Onsager's bound for 100 ions in an anisotropic harmonic trap

100 classical point ions move in three dimensions: 50 of kind A (charge q = 1) and 50 of kind B (charge q = 8). A pair at distance r has the energy qq′/r, and the trap gives each particle q(x² + 4y² + 9z²)/2. Enclose the lowest energy E₀.

Bounds are rounded outwards (lower ones down, upper ones up), and the balanced spring constants down. Gaps come from the printed bounds.

Onsager's idea is to smear each charge over a ball of radius a. By Newton's theorem that can only lower the repulsions, and it adds the self-energy 3q²/(5a). The result is a charged fluid, whose energy is convex in its density, so it can't lie below the fluid's equilibrium.

The fluid. A uniform ellipsoid with charge Q = 450 cancels the trap if its semi-axes have the product 3Q/14 = 675/7 and its depolarizing factors are 1/14, 2/7 and 9/14. The semi-axes X, Y, Z = 11.61792, 4.23046, 1.96196 balance spring constants of 0.99999, 3.99999, 8.99999, just below the true ones, which keeps the bound valid. Its energy is 0.9Q² R_F(X², Y², Z²) = 182250 × 0.178671474 ≈ 32562.876, with Carlson's elliptic integral.

Smearing also raises a particle's trap energy by (7/5)qa². The two costs are least at a³ = (3/14)q, when the ball has the fluid's density, and then total 0.9q²/a. The table uses the unrounded a.
kind | a | cost each | cost in all
A | 0.5984 | 1.50399 | 75.200
B | 1.1968 | 48.12766 | 2406.383
Subtracting 2481.583 gives E₀ ≥ 30081.2.

The best of 300 numerical descents gives 30081.2 ≤ E₀ ≤ 30112.4. Smearing adds 118.2 to each of its second moments Σqx², which the table compares with the fluid's.
axis | fluid's edge | farthest particle | fluid's moment | crystal's | smeared crystal's
x | 11.62 | 10.30 | 12148 | 12010 | 12128
y | 4.23 | 3.73 | 1611 | 1493 | 1611
z | 1.96 | 1.58 | 346.4 | 232.7 | 350.9

Overlapping balls account for 14.7% of the gap (uncertified, from unrounded values): 25 AA pairs within 1.20, the closest at 0.88 (0.2%); 153 AB pairs within 1.80, the closest at 1.43 (2.0%) and 131 BB pairs within 2.39, the closest at 1.87 (12.5%). The rest is the smeared crystal's energy above the fluid's. Relative to the correlation energy, 2450, by which the crystal undercuts the 32562.876 of the fluid, the gap is 1.3%. Other shapes, each at its best size, do no better:
smearing | lower bound | gap
hollow spheres | 29957 | 6.3%
Gaussian clouds | 29997 | 4.7%
balls of one radius, 1.157 | 30034.1 | 3.2%

By the virial theorem the trap holds a third of E₀, so in any ground state its energy is between 10027.0 and 10037.5.